Bottom of the lowest band, from local energies, in a hexagonal lattice with space group P6̄2c

A particle in the infinite continuum has H = −∇² + V, where

V = 0.8 C₁ + 0.5 C₂
C₁ = [sin x − sin y − sin(x − y)] sin z
C₂ = sin(2x − y) − sin(x − 2y) − sin(x + y)

The coordinates are the phases bᵢ·r of the cell's reciprocal basis, so ∇² = ∂x² + ∂x∂y + ∂y² + 0.25∂z², with energies in units of ħ²b₁²/2m. Reciprocal vectors G = (h, j, l) have integer entries, and |G|² = h² + hj + j² + 0.25l². Bound the least energy E₀, which is measured from V's mean.

Bounds are rounded outwards (lower ones down, upper ones up). Percentages come from the printed numbers.

Term by term V ≥ −(0.8×3 + 0.5×3) = −3.9, and subdividing the cell proves V ≥ v = −2.08. To improve on E₀ ≥ −2.08, write H = (∇ + ∇S)†·(∇ + ∇S) + ε, with S real and periodic. Here ε = V + ∇²S − |∇S|² is the local energy of exp(−S). The first term is nonnegative and annihilates exp(−S), so min ε ≤ E₀ ≤ max ε (Barta).

Build S from C₁ and C₂. Each symmetrized wave C below has −∇²C = tC, so its coefficient in ∇Cᵢ·∇Cⱼ is that in CᵢCⱼ times (tᵢ + tⱼ − t)/2.

wave | t | size at most
C₁ | 1.25 | 3
C₂ | 3 | 3
C₃ = cos x + cos y + cos(x − y) | 1 | 3
C₄ = cos 2z | 1 | 1
C₅ = [cos x + cos y + cos(x − y)] cos 2z | 2 | 3
C₆ = cos(2x − y) + cos(x − 2y) + cos(x + y) | 3 | 3
C₇ = cos 2x + cos 2y + cos(2x − 2y) | 4 | 3
C₈ = [cos(2x − y) + cos(x − 2y) + cos(x + y)] cos 2z | 4 | 3
C₉ = [cos 2x + cos 2y + cos(2x − 2y)] cos 2z | 5 | 3
C₁₀ = [cos(3x − 2y) − cos(3x − y) − cos(2x − 3y) + cos(2x + y) + cos(x − 3y) − cos(x + 2y)] sin z | 7.25 | 6
C₁₁ = cos 3x + cos 3y + cos(3x − 3y) | 9 | 3
C₁₂ = cos(4x − 2y) + cos(2x − 4y) + cos(2x + 2y) | 12 | 3

C₁² = 3/4 − (1/2) C₃ − (3/4) C₄ + (1/2) C₅ + (1/2) C₆ − (1/4) C₇ − (1/2) C₈ + (1/4) C₉, so |∇C₁|² = 15/16 − (3/8) C₃ − (9/16) C₄ + (1/8) C₅ − (1/8) C₆ + (3/16) C₇ + (3/8) C₈ − (5/16) C₉
C₁C₂ = (1/2) C₁₀, so ∇C₁·∇C₂ = −(3/4) C₁₀
C₂² = 3/2 − C₆ + C₁₁ − (1/2) C₁₂, so |∇C₂|² = 9/2 − (3/2) C₆ − (3/2) C₁₁ + (3/2) C₁₂

For S = s₁C₁ + s₂C₂, ε has mean −0.9375 s₁² − 4.5 s₂², and its terms include C₁ times 0.8 − 1.25 s₁ and C₂ times 0.5 − 3 s₂.

The coefficients 0.64 and 1/6 would make ∇²S cancel V. Tuned for a term-by-term estimate, S = 0.19 C₁ + 0.16 C₂ gives
ε = −0.14904375 + 0.5625 C₁ + 0.02 C₂ + 0.0135375 C₃ + 0.02030625 C₄ − 0.0045125 C₅ + 0.0429125 C₆ − 0.00676875 C₇ − 0.0135375 C₈ + 0.01128125 C₉ + 0.0456 C₁₀ + 0.0384 C₁₁ − 0.0384 C₁₂.
The waves add up to at most 2.5495 in size, so E₀ ≥ −2.699, which is no better than v.

Tuned for the true minimum, S = 0.36 C₁ + 0.1 C₂ gives
ε = −0.1665 + 0.35 C₁ + 0.2 C₂ + 0.0486 C₃ + 0.0729 C₄ − 0.0162 C₅ + 0.0312 C₆ − 0.0243 C₇ − 0.0486 C₈ + 0.0405 C₉ + 0.054 C₁₀ + 0.015 C₁₁ − 0.015 C₁₂.
At (π, π/2, π/2), ε ≈ −0.860, and subdivision proves −0.929 ≤ ε ≤ 0.91 everywhere.

Since min ε is concave in S, it can be maximized numerically, and then proved by subdivision. The listed waves join S in order of their terms' sizes in the last ε above. The shortfall is measured from the upper end of −0.5226 ≤ E₀ ≤ −0.5225, which Ritz's method and a Schur complement give in 547 fully symmetric functions (the ground state is positive, so it has that symmetry).

waves in S | rounded coefficients of C₁, C₂ | E₀ ≥ | relative shortfall | time
C₁ and C₂ | 0.37, 0.10 | −0.926 | 77% | 0.1 s
+ C₃, C₁₀ | 0.38, 0.11 | −0.858 | 64% | 0.3 s
+ C₆, C₈, C₉ | 0.45, 0.12 | −0.770 | 47% | 1.3 s
+ C₄, C₅, C₇, C₁₁, C₁₂ | 0.49, 0.13 | −0.626 | 20% | 0.8 s
+ 12 more from the previous row's ε | 0.53, 0.14 | −0.575 | 10% | 1.1 s

Add one wave to C₁ and C₂ and optimize again, for six of the ten others. C₃ with a rounded coefficient of 0.089 gives E₀ ≥ −0.863 (removing 16% of the shortfall), C₄ with 0.13 gives −0.814 (28%), C₆ with 0.015 gives −0.905 (5.2%), C₈ with −0.012 gives −0.911 (3.7%) and C₉ with 0.011 gives −0.867 (15%). C₁₀ removes little or nothing.

Second-order perturbation theory gives −0.8²×(3/4)/1.25 − 0.5²×(3/2)/3 ≈ −0.5090, which is provably too high, by about 2.6% of |E₀|.